Gap of an XYZ ferromagnet at its factorizing field on the ruby lattice 3.4.6.4

Spins ½ sit on the ruby lattice 3.4.6.4 (each site has 2 hexagon bonds and 2 triangle bonds). H sums a term h over the bonds: P + 2Q, where P projects on 2|↑↑⟩ − 3|↓↓⟩ and Q on the singlet. Bound the least nonzero level Δ in the limit of large tori.

All bounds are rounded outwards (lower ones down, upper ones up). The percentage width comes from the printed bounds.

In Pauli matrices, h = 3/4 − (19/26)XX′ − (7/26)YY′ − (1/4)ZZ′ − (5/52)(Z + Z′). The two uniform products of |↑⟩ ± (√6/3)|↓⟩ have zero energy, and overlap by 1/5 per site.

Upper bounds. Call one ground state's spin 0 and the orthogonal spin 1. Then h gives 01 the energy 19/13 and 11 the energy 1/13, with amplitude −7/13 for 01 ↔ 10 and −√6/13 for 01 ↔ 11. Waves of a few flips become orthogonal to both ground states on large tori. One flip spread evenly over all sites costs 4 × 12/13 = 48/13. The normalized uniform waves of one flip, two on hexagon bonds and two on triangle bonds have the matrix [[48/13,−2√6/13,−2√6/13], [−2√6/13,115/13,0], [−2√6/13,0,101/13]], whose lowest level gives Δ ≤ 3.64. Bloch waves of all configurations within 1, 2, 3 moves of one flip (18, 74, 329 per cell, 0.1 s) give 3.64, 3.63, 3.62, and 97.9% of the best one's weight is on single flips. Allowing up to 4 moves gains nothing in the first 3 digits.

Lower bounds come from H² ≥ γH. In H², products of disjoint bonds are ≥ 0, and adjacent ones obey {h,h′} ≥ −c(h + h′), with c set by the worse parity sector of three spins:
on ↓↑↑, ↑↓↑, ↑↑↓, ↓↓↓: h + h′ = [[17,−13,0,−6], [−13,26,−13,0], [0,−13,17,−6], [−6,0,−6,18]]/13, {h,h′} = [[104,−221,205,−132], [−221,338,−221,156], [205,−221,104,−132], [−132,156,−132,162]]/169, c = 101/221
Also h ≤ h² ≤ 2h. So each bond is left with γ = 1 − 6 × 101/221 ≈ −1.7, which proves nothing.

Knabe's argument squares the star of bonds at each site, which counts each adjacent pair once and each h² twice. The star of 4 has gap ≥ 1.139 (a root of 169x⁴ − 2470x³ + 11990x² − 21680x + 12504). Then each bond is left with γ = 1.139 + 1.139 − 2, and Δ ≥ 0.278.
The triangles of bonds have gap 21/13. Square each instead, correct the count of h², and pay c for the adjacent pairs left over. Then the weakest bonds, the hexagon ones, are left with γ = 1 − 6 × 101/221 ≈ −1.7, which proves nothing.

A semidefinite program instead splits H² − γH, sharing out its nearby products and each P and Q among clusters so that every cluster's operator is ≥ 0:
clusters added | shapes so far | unknown weights | Δ ≥ | seconds
three connected sites | 4 | 12 | fails (≈ −0.19) | 0.01
a site with its neighbours and all their mutual bonds | 5 | 24 | 1.11 | 0.05
loops of 3, 4 and 6 sites | 7 | 36 | 2.30 | 0.1
all connected sets of 4 | 16 | 113 | 2.39 | 0.2
all connected sets of 5 | 42 | 484 | 2.81 | 0.7
Without the products of disjoint bonds, the last row would give 1.10.

So 2.81 ≤ Δ ≤ 3.62, a width of 22% of the upper bound.